He⁺ beside a point charge of −3 at a separation of 2: a two-sided bound from Temple's inequality, and the terms that raise the lower bound

An electron moves around two fixed point charges on the z axis: A, of charge 2, at z = −1, and B, of charge −3, at z = 1. Its distances are a from A and b from B. E is the ground-state energy. In atomic units, without the constant Coulomb energy between A and B,
  H = −∇²/2 + V, with V = 3/b − 2/a.
The task is to bound E from both sides, without a basis set. Proved bounds are rounded outwards at each step, starting from unrounded values. The window and the final percentages come from the printed energies, and a number after “at most” is rounded up.

The configurations are |a − b| ≤ 2 ≤ a + b. Let c = (a² + b² − 4)/(2ab), the cosine of the angle between the directions to A and B. The lowest state is unique and has no nodes, so it is a function of a and b. With Δ = ∇²,
  |∇a|² = 1, |∇b|² = 1, ∇a·∇b = c, Δa = 2/a, Δb = 2/b.

Let E₁ be the next level among states of this form, or the start of their continuum if there is none. On these states (H − E)(H − E₁) ≥ 0, as no level lies between. For a trial state with mean ⟨H⟩ < E₁ and variance σ² = ⟨H²⟩ − ⟨H⟩², that gives
  ⟨H⟩ − σ²/(E₁ − ⟨H⟩) ≤ E ≤ ⟨H⟩ (Temple's inequality).
E₁ may be replaced by a proved lower bound that is still above ⟨H⟩, but not by a variational estimate, which is too high. So first bound E₁ from below.

Leaving out the nonnegative term 3/b can only lower each level. What is left is K = −∇²/2 − 2/a. This is hydrogen-like, with levels −2/n², and among all states with this angular momentum about the axis there is one with n = 1 below those with n = 2. This proves E₁ ≥ −0.5.

So use E₁ ≥ −0.5. Now take ψ = P exp(−S). For any function g,
  H(g exp(−S)) = (Wg + ∇S·∇g − Δg/2) exp(−S), with W = V + ΔS/2 − |∇S|²/2.
The variance is the mean square of Hψ/ψ − ⟨H⟩, the deviation of the local energy. Each round shows how much of it lies in a few regions, but chooses its term by scanning a fixed list of 20 terms for P and 3 for S, with S limited to three terms in all. A constant in a denominator is tried at two values, and the better is used. Terms are ranked by the lower bound that they give. The best term, one of the next four, the one with the lowest ⟨H⟩ and a few drawn at random are shortlisted and optimized more thoroughly, and the best of them is kept. A large variational calculation, which is no part of the proof, is done first to set the regions and the constants, to measure gains and to judge when to stop.
The tables below are only computed. Those of the shortlists use unrounded values, and leave out near-ties with the best. For each state that is kept, P is optimized again after S is rounded, and ⟨H⟩ and σ² are enclosed by quadrature with rigorous error bounds.

Start with S = 2.02a − 0.3b and P = 1. The local energy is
  W = 0.02/a + 2.7/b − 2.0852 + 0.606c,
so its mean and variance follow from those of its terms, which are shown rounded:
  term | mean | covariances with the terms so far
  1/a | 1.90641 | 3.770
  1/b | 0.464833 | 0.0324, 0.01495
  c | 0.378630 | −0.226, −0.04978, 0.2703
Then ⟨H⟩ ≈ −0.56257 and σ² ≤ 0.0449. Temple's correction is at most 0.0449/0.0625 ≤ 0.719, which proves −1.282 ≤ E ≤ −0.5625.

Round 1. Of four regions, which may overlap, those with the most variance are:
  region | probability | share of σ² | mean deviation there
  a < 0.25 | 7% | 14% | 0.01
  a > 1.5 | 9% | 44% | −0.05
  c < −0.5 | 9% | 36% | −0.15
With S = αa + βb, some shortlisted terms for P have these values of ∇S·∇g − Δg/2:
  g = b²: −3 + 2βb + 2αbc
  g = (a + b)³: −3(a + b)²/a − 3(a + b)²/b − 6(1 + c)(a + b) + 3α(1 + c)(a + b)² + 3β(1 + c)(a + b)²
  g = (a − b)⁶: −6(a − b)⁵/a + 6(a − b)⁵/b + 30(a − b)⁴(c − 1) + 6α(1 − c)(a − b)⁵ + 6β(a − b)⁵(c − 1)
  g = b(a − b)²: −a²/b + 6a + 2b²/a − 9b − 2ac + 4bc + 2αab − 2αb² + βa² − 4βab + 3βb² + αa²c − 4αabc + 3αb²c + 2βabc − 2βb²c
  g = ab: −a/b − b/a − c + αb + βa + αac + βbc
With all the parameters optimized again for each shortlisted term:
  term | its coefficient | ⟨H⟩ | σ² | lower bound
  b² in P | −0.010 | −0.5625 | 0.0440 | −1.267
  (a + b)³ in P | 0.0035 | −0.5647 | 0.0366 | −1.130
  (a − b)⁶ in P | −0.00062 | −0.5642 | 0.0309 | −1.045
  b(a − b)² in P | −0.017 | −0.5655 | 0.0191 | −0.857
  ab in P | 0.20 | −0.5668 | 0.0112 | −0.735
  (a − b)/(a + b) in P | −0.98 | −0.5643 | 0.0190 | −0.860
Keep ab in P. Rounded, S = 2.4a − 0.2b and P = 1 + 0.21ab.
Then ⟨H⟩ ≈ −0.56665 and σ² ≤ 0.0113. Temple's correction is at most 0.0113/0.0666 ≤ 0.170, which proves −0.737 ≤ E ≤ −0.5666.

Round 2. Of four regions, which may overlap, those with the most variance are:
  region | probability | share of σ² | mean deviation there
  b < 0.3 | under 0.5% | 13% | 9
  a > 1.5 | 8% | 57% | −0.12
  c < −0.5 | 9% | 21% | −0.03
With S = αa + βb, some shortlisted terms for P have these values of ∇S·∇g − Δg/2:
  g = 1/(1 + b)²: 2/(b(1 + b)³) − 2β/(1 + b)³ − 2αc/(1 + b)³ − 3/(1 + b)⁴
  g = a: −1/a + α + βc
  g = (a − b)²: −2(a − b)/a + 2(a − b)/b + 2(c − 1) + 2α(1 − c)(a − b) + 2β(a − b)(c − 1)
  g = 1/(1 + b)³: 3/(b(1 + b)⁴) − 3β/(1 + b)⁴ − 3αc/(1 + b)⁴ − 6/(1 + b)⁵
With all the parameters optimized again for each shortlisted term:
  term | its coefficient | ⟨H⟩ | σ² | lower bound
  1/(1 + b)² in P | −0.61 | −0.5664 | 0.00911 | −0.704
  a in P | −0.46 | −0.5689 | 0.00295 | −0.612
  (a − b)² in P | −0.030 | −0.5679 | 0.00871 | −0.696
  1/(1 + b)³ in P | −0.71 | −0.5668 | 0.00843 | −0.693
  b² in P | −0.047 | −0.5691 | 0.00674 | −0.667
Keep a in P, although b² in P gives a lower ⟨H⟩. Rounded, S = 1.8a − 0.19b and P = 1 + 0.13ab − 0.46a.
Then ⟨H⟩ ≈ −0.56863 and σ² ≤ 0.00300. Temple's correction is at most 0.00300/0.0686 ≤ 0.0438, which proves −0.6125 ≤ E ≤ −0.5686.

Round 3. Of four regions, which may overlap, those with the most variance are:
  region | probability | share of σ² | mean deviation there
  a < 0.25 | 7% | 4% | 0.002
  a > 1.5 | 12% | 54% | 0.08
  c < −0.5 | 8% | 26% | 0.018
With S = αa + βb, some shortlisted terms for P have these values of ∇S·∇g − Δg/2:
  g = 1/(5 + b): 1/(b(5 + b)²) − β/(5 + b)² − αc/(5 + b)² − 1/(5 + b)³
With all the parameters optimized again for each shortlisted term:
  term | its coefficient | ⟨H⟩ | σ² | lower bound
  (a + b)³ in P | −0.0027 | −0.57021 | 3.69×10⁻⁴ | −0.5755
  1/(5 + b) in P | −2.4 | −0.56994 | 0.00131 | −0.5887
  (a − b)⁴ in S | 0.0012 | −0.56928 | 0.00223 | −0.6014
  (a − b)² in P | −0.029 | −0.56994 | 0.00109 | −0.5855
Keep (a + b)³ in P. Rounded, S = 1.92a − 0.21b and P = 1 + 0.205ab − 0.454a − 0.0027(a + b)³.
Then ⟨H⟩ ≈ −0.570202 and σ² ≤ 3.74×10⁻⁴. Temple's correction is at most 3.74×10⁻⁴/0.0702 ≤ 0.00533, which proves −0.57554 ≤ E ≤ −0.57020.

Round 4. Of four regions, which may overlap, those with the most variance are:
  region | probability | share of σ² | mean deviation there
  b < 0.3 | under 0.5% | 11% | −1.7
  a > 1.5 | 10% | 60% | 0.003
  c < −0.5 | 9% | 24% | 0.001
With S = αa + βb, some shortlisted terms for P have these values of ∇S·∇g − Δg/2:
  g = 1/(a + b): 1/(a(a + b)²) + 1/(b(a + b)²) − α(1 + c)/(a + b)² − β(1 + c)/(a + b)² − 2(1 + c)/(a + b)³
With all the parameters optimized again for each shortlisted term:
  term | its coefficient | ⟨H⟩ | σ² | lower bound
  1/(a + b) in P | −0.042 | −0.57022 | 3.53×10⁻⁴ | −0.5752
  (a − b)² in S | 0.0073 | −0.57027 | 2.71×10⁻⁴ | −0.5741
  b² in P | −0.0096 | −0.57025 | 3.13×10⁻⁴ | −0.5747
  (a − b)² in P | −0.0091 | −0.57027 | 2.94×10⁻⁴ | −0.5745
  (a − b)/(a + b) in P | no gain (meaning under about 1% of what is left to gain)
Keep (a − b)² in S. Rounded, S = 1.93a − 0.23b + 0.007(a − b)² and P = 1 + 0.188ab − 0.44a − 0.0022(a + b)³.
Then ⟨H⟩ ≈ −0.570269 and σ² ≤ 2.79×10⁻⁴. Temple's correction is at most 2.79×10⁻⁴/0.0702 ≤ 0.00398, which proves −0.57425 ≤ E ≤ −0.57026.

Round 5. Of four regions, which may overlap, those with the most variance are:
  region | probability | share of σ² | mean deviation there
  a < 0.25 | 7% | 13% | 0.005
  a > 1.5 | 10% | 45% | 0.009
  c < −0.5 | 9% | 24% | within ±0.0005
With S = αa + βb + γ(a − b)², some shortlisted terms for P have these values of ∇S·∇g − Δg/2:
  g = (a − b)⁴: −4(a − b)³/a + 4(a − b)³/b + 12(a − b)²(c − 1) + 4α(1 − c)(a − b)³ + 4β(a − b)³(c − 1) + 16γ(1 − c)(a − b)⁴
  g = (a − b)⁶: −6(a − b)⁵/a + 6(a − b)⁵/b + 30(a − b)⁴(c − 1) + 6α(1 − c)(a − b)⁵ + 6β(a − b)⁵(c − 1) + 24γ(1 − c)(a − b)⁶
  g = 1/(5 + a + b): 1/(a(5 + a + b)²) + 1/(b(5 + a + b)²) − α(1 + c)/(5 + a + b)² − β(1 + c)/(5 + a + b)² − 2(1 + c)/(5 + a + b)³
With all the parameters optimized again for each shortlisted term:
  term | its coefficient | ⟨H⟩ | σ² | lower bound
  (a − b)⁴ in P | 0.0010 | −0.570274 | 1.63×10⁻⁴ | −0.57259
  (a − b)⁶ in P | 0.00010 | −0.570276 | 1.76×10⁻⁴ | −0.57279
  (a − b)/(a + b) in P | −0.10 | −0.570327 | 1.16×10⁻⁴ | −0.57198
  (a − b)²/(a + b) in P | 0.012 | −0.570278 | 2.28×10⁻⁴ | −0.57353
  1/(5 + a + b) in P | −1.1 | −0.570281 | 2.42×10⁻⁴ | −0.57373
Keep (a − b)/(a + b) in P. Rounded, S = 1.83a − 0.255b + 0.017(a − b)² and P = 1 + 0.129ab − 0.396a − 0.0013(a + b)³ − 0.106(a − b)/(a + b).
Then ⟨H⟩ ≈ −0.570326 and σ² ≤ 1.18×10⁻⁴. Temple's correction is at most 1.18×10⁻⁴/0.0703 ≤ 0.00168, which proves −0.57201 ≤ E ≤ −0.57032.

Round 6. Of four regions, which may overlap, those with the most variance are:
  region | probability | share of σ² | mean deviation there
  b < 0.3 | under 0.5% | 8% | −0.7
  a > 1.5 | 10% | 40% | 0.007
  c < −0.5 | 9% | 28% | −0.010
With S = αa + βb + γ(a − b)², some shortlisted terms for P have these values of ∇S·∇g − Δg/2:
  g = (a + b)²: −2(a + b)/a − 2(a + b)/b − 2(1 + c) + 2α(1 + c)(a + b) + 2β(1 + c)(a + b)
  g = 1/(2 + a): 1/(a(2 + a)²) − α/(2 + a)² + 2γ(a − b)(c − 1)/(2 + a)² − βc/(2 + a)² − 1/(2 + a)³
  g = (a − b)²: −2(a − b)/a + 2(a − b)/b + 2(c − 1) + 2α(1 − c)(a − b) + 2β(a − b)(c − 1) + 8γ(1 − c)(a − b)²
  g = b²: −3 + 2βb + 4γb(a − b)(c − 1) + 2αbc
  g = b: −1/b + β + 2γ(a − b)(c − 1) + αc
With all the parameters optimized again for each shortlisted term:
  term | its coefficient | ⟨H⟩ | σ² | lower bound
  b(a − b)² in P | 0.0046 | −0.570337 | 5.69×10⁻⁵ | −0.57115
  (a + b)² in P | 0.028 | −0.570336 | 6.68×10⁻⁵ | −0.57129
  1/(2 + a) in P | −0.088 | −0.570327 | 1.14×10⁻⁴ | −0.57195
  (a − b)² in P | 0.028 | −0.570336 | 6.68×10⁻⁵ | −0.57129
  b² in P | 0.017 | −0.570341 | 6.63×10⁻⁵ | −0.57128
  b in P | no gain
Keep b(a − b)² in P, although b² in P gives a lower ⟨H⟩. Rounded, S = 1.84a − 0.25b + 0.028(a − b)² and P = 1 + 0.125ab − 0.38a − 0.00124(a + b)³ − 0.134(a − b)/(a + b) + 0.0046b(a − b)².
Then ⟨H⟩ ≈ −0.5703353 and σ² ≤ 5.82×10⁻⁵. Temple's correction is at most 5.82×10⁻⁵/0.0703 ≤ 8.28×10⁻⁴, which proves −0.571164 ≤ E ≤ −0.570335.

Round 7. Of four regions, which may overlap, those with the most variance are:
  region | probability | share of σ² | mean deviation there
  b < 0.3 | under 0.5% | 19% | −1.0
  a > 1.5 | 10% | 63% | 0.002
  c < −0.5 | 9% | 21% | −0.004
With S = αa + βb + γ(a − b)², some shortlisted terms for P have these values of ∇S·∇g − Δg/2:
  g = 1/(1 + b)²: 2/(b(1 + b)³) − 2β/(1 + b)³ + 4γ(1 − c)(a − b)/(1 + b)³ − 2αc/(1 + b)³ − 3/(1 + b)⁴
With all the parameters optimized again for each shortlisted term:
  term | its coefficient | ⟨H⟩ | σ² | lower bound
  1/(2 + a) in P | 0.39 | −0.570339 | 4.39×10⁻⁵ | −0.57096
  1/(1 + b)² in P | 0.050 | −0.570341 | 4.43×10⁻⁵ | −0.57097
  (a − b)² in P | −0.0066 | −0.570337 | 5.63×10⁻⁵ | −0.57114
  (a − b)⁴ in P | 0.00064 | −0.570339 | 3.16×10⁻⁵ | −0.57079
  b in P | −0.014 | −0.570338 | 5.52×10⁻⁵ | −0.57112
Keep (a − b)⁴ in P, although 1/(1 + b)² in P gives a lower ⟨H⟩. Rounded, S = 1.85a − 0.26b + 0.033(a − b)² and P = 1 + 0.1233ab − 0.377a − 0.0012(a + b)³ − 0.133(a − b)/(a + b) + 0.00407b(a − b)² + 0.0006(a − b)⁴.
Then ⟨H⟩ ≈ −0.5703383 and σ² ≤ 3.22×10⁻⁵. Temple's correction is at most 3.22×10⁻⁵/0.0703 ≤ 4.59×10⁻⁴, which proves −0.570798 ≤ E ≤ −0.570338.
Only seven rounds were planned, so stop here.

The window is 4.6×10⁻⁴ wide, at most 8.1×10⁻⁴ of the binding energy below the continuum at 0. The large variational calculation gives E ≈ −0.570353 (computed), and E₁ ≤ 0, as the continuum starts there. So 97% of the window lies below E, and a better bound on E₁ could cut Temple's correction by at most 88%.